The one-dimensional soft-Coulomb model of [H–Li–H]⁺

Four electrons on a continuous line repel by w(r) = 1/√(r² + 2.25), in atomic units. Fixed nuclei of charges 1, 3 and 1 at x = −1.5, 0 and 1.5 attract each with v(x) = −1/√((x + 1.5)² + 2.25) − 3/√(x² + 2.25) − 1/√((x − 1.5)² + 2.25). E is the lowest singlet, and E′ the lowest triplet. Nuclear repulsion is not included.

Bounds, including those on v, orbital energies and Onsager's cost, are rounded outwards (lower ones down, upper ones up). Gaps and the percentage recovered come from the printed numbers.

Cutting the line at ±14 with Neumann conditions can only lower E, and v ≥ −0.357 outside. With one, two, three or four electrons out there, their repulsion dropped and the rest bounded as below, the energy is at least −5.713 − 0.357 = −6.070, −4.608 − 2 × 0.357 = −5.322, −2.576 − 3 × 0.357 = −3.647 or −4 × 0.357 = −1.428. So a lower bound for |x| < 14 holds on the whole line, up to −6.070.

At the nuclei, v(0) = −1/√4.5 − 2 − 1/√4.5 = −2.943 and v(1.5) = −1/√11.25 − 3/√4.5 − 2/3 = −2.379. Inside the cuts, orbitals 1 to 5 have energies of at least −2.576, −1.946, −1.470, −1.111, −0.860. Dropping w gives E ≥ −2 × 2.576 − 2 × 1.946 = −9.044.

Onsager: w is positive definite, so the four electrons with countercharges 1.3, 1 and 1.3 at −1.5, 0 and 1.5 have energy ≥ 0, self-terms included. In place of their repulsion, v becomes 0.3/√((x + 1.5)² + 2.25) − 2/√(x² + 2.25) + 0.3/√((x − 1.5)² + 2.25), at a cost of ½(4 + 1.3² + 1² + 1.3²)w(0) + 2.6w(1.5) + 1.69w(3) ≤ 4.523. The new levels inside the cuts give E ≥ −2 × 0.755 − 2 × 0.359 − 4.523 = −6.751, recovering 87% of w's effect (about 2.63).

A preliminary trial state gives E ≤ −6.41. Bazley's inequality w ≥ P[P(w + c)⁻¹P]⁻¹P − c holds for any projection P and shift c > 0. If P keeps the orbital products with energy under the cutoff −6.41 + 6c, all others stay at or above −6.41, and a finite matrix gives the bound. Projected singly, the pairs in the orbitals (1,1,2,2), even or odd under exchange, would trade means for harmonic means:
pair | number | ⟨w⟩ | 1/⟨1/(w + 0.02)⟩ − 0.02
(1,1) even | 1 | 0.553 | 0.528
(1,2) odd | 3 | 0.471 − 0.063 ≈ 0.408 | 0.381
(1,2) even | 1 | 0.471 + 0.063 ≈ 0.534 | 0.502
(2,2) even | 1 | 0.446 | 0.386
First order is about −9.044 + 0.553 + 3 × 0.408 + 0.534 + 0.446 ≈ −6.287. The cutoff −6.29 keeps 82 singlets and gives −6.418. The best trial state's main configurations in the first eight orbitals have these uncertified weights.
orbitals | energy | in that matrix's lowest state | in the best trial state
(1,1,2,2) | −2 × 2.576 − 2 × 1.946 = −9.044 | 0.8385 | 0.8353
(1,1,2,4) | −2 × 2.576 − 1.946 − 1.111 = −8.209 | 0.1126 | 0.1141
(1,2,2,3) | −2.576 − 2 × 1.946 − 1.470 = −7.938 | 0.0326 | 0.0335
(1,1,3,3) | −2 × 2.576 − 2 × 1.470 = −8.092 | 0.0140 | 0.0142
(1,1,4,4) | −2 × 2.576 − 2 × 1.111 = −7.374 | 0.0012 | 0.0012
(1,2,3,4) | −2.576 − 1.946 − 1.470 − 1.111 = −7.103 | 0.0005 | 0.0006
(1,1,3,5) | −2 × 2.576 − 1.470 − 0.860 = −7.482 | 0.0003 | 0.0003
all others | – | 0.0003 | 0.0008

Rayleigh–Ritz with walls at ±14 gives upper bounds, and gaps are relative to w's effect, 2.63.
c | cutoff | Neumann states | lower | upper | gap | time
0.02 | −6.29 | 82 | −6.4178 | −6.4108 | 0.27% | 90 ms
0.15 | −5.51 | 229 | −6.4137 | −6.4115 | 0.084% | 0.17 s
0.3 | −4.61 | 607 | −6.41246 | −6.41172 | 0.028% | 0.40 s
So −6.41246 ≤ E ≤ −6.41172. The trial state has ⟨Σw⟩ ≈ 2.48 and largest natural occupations 1.997, 1.967, 0.032, 0.004, with 1.3974, 1.2052 and 1.3974 electrons nearest to x = −1.5, 0 and 1.5.

The same method encloses the other state.
state | bound without w (inside the cuts) | main orbitals and weight | lower | upper | minus E
lowest triplet | −8.568 | (1,1,2,3), 77% | −6.18406 | −6.18327 | [0.22766, 0.22919]

Moving the three nuclei gives:
spacings | nuclear repulsion | that plus E | E′ − E
0.5, 0.5 | 6w(0.5) + w(1) = 4.3494 | [−2.45100, −2.45003] | [0.24496, 0.24803]
1, 1 | 6w(1) + w(2) = 3.7282 | [−2.91195, −2.91110] | [0.24420, 0.24705]
1.5, 1.5 | 6w(1.5) + w(3) = 3.1265695 | [−3.28590, −3.28515] | [0.22766, 0.22919]
2, 2 | 6w(2) + w(4) = 2.6341 | [−3.5168, −3.5154] | [0.1893, 0.1922]
3, 3 | 6w(3) + w(6) = 1.9505 | [−3.67835, −3.67740] | [0.08874, 0.09149]
The total falls at each step outwards.